How low can the lattice energy of rigid-ion Li₃SF be, over all crystal structures?

Ions are modelled as classical hard spheres with central point charges: Li⁺ of radius 0.75 Å, S²⁻ of radius 1.85 Å and F⁻ of radius 1.35 Å. Two ions that don't overlap have the energy Z_i Z_j/r, with r in Å, so the unit is e²/(4πε₀ Å), about 14.4 eV. The radii only define a model, which needn't reproduce a real compound. Bound E₀, the infimum of the Ewald energy per formula unit over all periodic arrangements with the composition Li₃SF, at any density and with any cell.

Bounds are rounded outwards (lower ones down, upper ones up), and the separate crystals' energies up. Gaps come from the printed bounds, as does the final percentage saved, which is rounded up.

Onsager spreads each charge over its ion's surface. By Newton's theorem no pair energy changes, and the total with the self-energies Z²/(2R) is a nonnegative field energy. So E₀ ≥ −(3/0.75 + 4/1.85 + 1/1.35)/2 ≈ −(4 + 2.1622 + 0.7407)/2 ≥ −3.452. Shells of like sign may overlap, since that only lowers their repulsion. So the cations' shells can grow by δ if the anions' shrink by δ. The best δ solves 3/(0.75 + δ)² = 4/(1.85 − δ)² + 1/(1.35 − δ)², and δ = 0.32 gives E₀ ≥ −(3/1.07 + 4/1.53 + 1/1.03)/2 ≈ −(2.8037 + 2.6144 + 0.9709)/2 ≥ −3.195.

The contact distances are Li–Li 1.5, Li–S 2.6, Li–F 2.1, S–S 3.7, S–F 3.2, F–F 2.7, and the radius ratios are 0.41 and 0.56. Each structure type (or its antitype) below has its free parameters tuned within a range and is shrunk until ions touch. Only the nearest shells are listed.
type | S around Li | F around Li | touching, to 0.5% | volume (Å³) | E, at most
tilted perovskite (c/a = 2.3) | 1 at 2.60, 2 at 2.89 | 2 at 2.10, 2 at 4.30 | Li–S, Li–F | 70.4 | −2.6738
BaNiO₃ (c/a = 1) | 2 at 2.70, 2 at 3.09 | 2 at 2.10, 4 at 4.30 | Li–F, F–F | 68.2 | −2.6260
cubic perovskite | 4 at 2.97, 8 at 5.14 | 2 at 2.10, 8 at 4.70 | Li–F | 74.1 | −2.5994
ilmenite (c/a = 2.52) | 2 at 2.60, 1 at 3.57 | 1 at 2.10, 1 at 2.20 | Li–S, Li–F, S–S | 78.4 | −2.5917
The first is R-3c (hexagonal axes) with a = 5.963 and c/a = 2.3, S at (0, 0, 1/4), F at (0, 0, 0), Li at (0.436, 0, 1/4). Separate crystals, Li₂S (fluorite type, −1.93799) + LiF (rock salt type, −0.83217), give −2.7701, which is lower.
The tilted perovskite type lies 0.5212 above the better smearing bound. No shells overlap in it, so all of that is field energy.

More generally, replace each pair energy by a smooth h_ij(r) that is no larger beyond contact. If the matrix of Fourier transforms ĥ_ij(k) is positive semidefinite, the sum of h over all pairs and self-pairs is a sum of squares over k, so E₀ ≥ −[3h_LiLi(0) + h_SS(0) + h_FF(0)]/2. A semidefinite program takes h_ij as a Gaussian-smoothed pair energy plus a polynomial in r² times a Gaussian, and interval arithmetic verifies it. Its dual is the relaxed optimum, a set of neighbour shells (uncertified, and counted only above 0.02 neighbours) that no crystal need have. Gaps are relative to the best lattice energy found.
method | S touching Li | F touching Li | h_LiLi(0), h_SS(0), h_FF(0) | lower bound | gap | seconds (per Gaussian width)
ionic radii | – | – | 1.3333, 2.1622, 0.7407 | −3.452 | 25% | –
shifted radii | – | – | 0.935, 2.614, 0.971 | −3.195 | 15% | –
degree 3 | 3.72 | 3.21 | 0.815, 2.477, 0.963 | −2.943 | 6.2% | 1.5
degree 7 | 3.61 | 2.55 | 0.8324, 2.3609, 0.8753 | −2.8667 | 3.5% | 2.9
degree 15 | 3.57 | 2.49 | 0.82872, 2.35831, 0.87404 | −2.8593 | 3.2% | 6.2
degree 23 | 3.57 | 2.49 | 0.8286, 2.3583, 0.8738 | −2.8590 | 3.2% | 8.3
So −2.8590 ≤ E₀ ≤ −2.7701.

nearest shells | relaxed optimum | tilted perovskite type
Li around Li | 9.57 at 2.81, 15.2 at 4.29 | 4 at 2.89, 4 at 3.05
S around Li | 3.57 at 2.60, 9.45 at 4.76 | 1 at 2.60, 2 at 2.89
F around Li | 2.49 at 2.10, 7.11 at 4.19 | 2 at 2.10, 2 at 4.30
S around S | 6.09 at 3.91, 6.64 at 5.26 | 6 at 4.13, 6 at 5.72
F around S | 7.29 at 3.27, 4.01 at 4.68 | 2 at 3.43, 6 at 3.63
F around F | 1.97 at 2.70, 4.81 at 4.10 | 6 at 4.13, 6 at 5.72
Without the hard cores between like charges, the gap grows by less than a hundredth of itself.

So forming Li₃SF from the separate crystals above can save at most 3.3% of their lattice energy.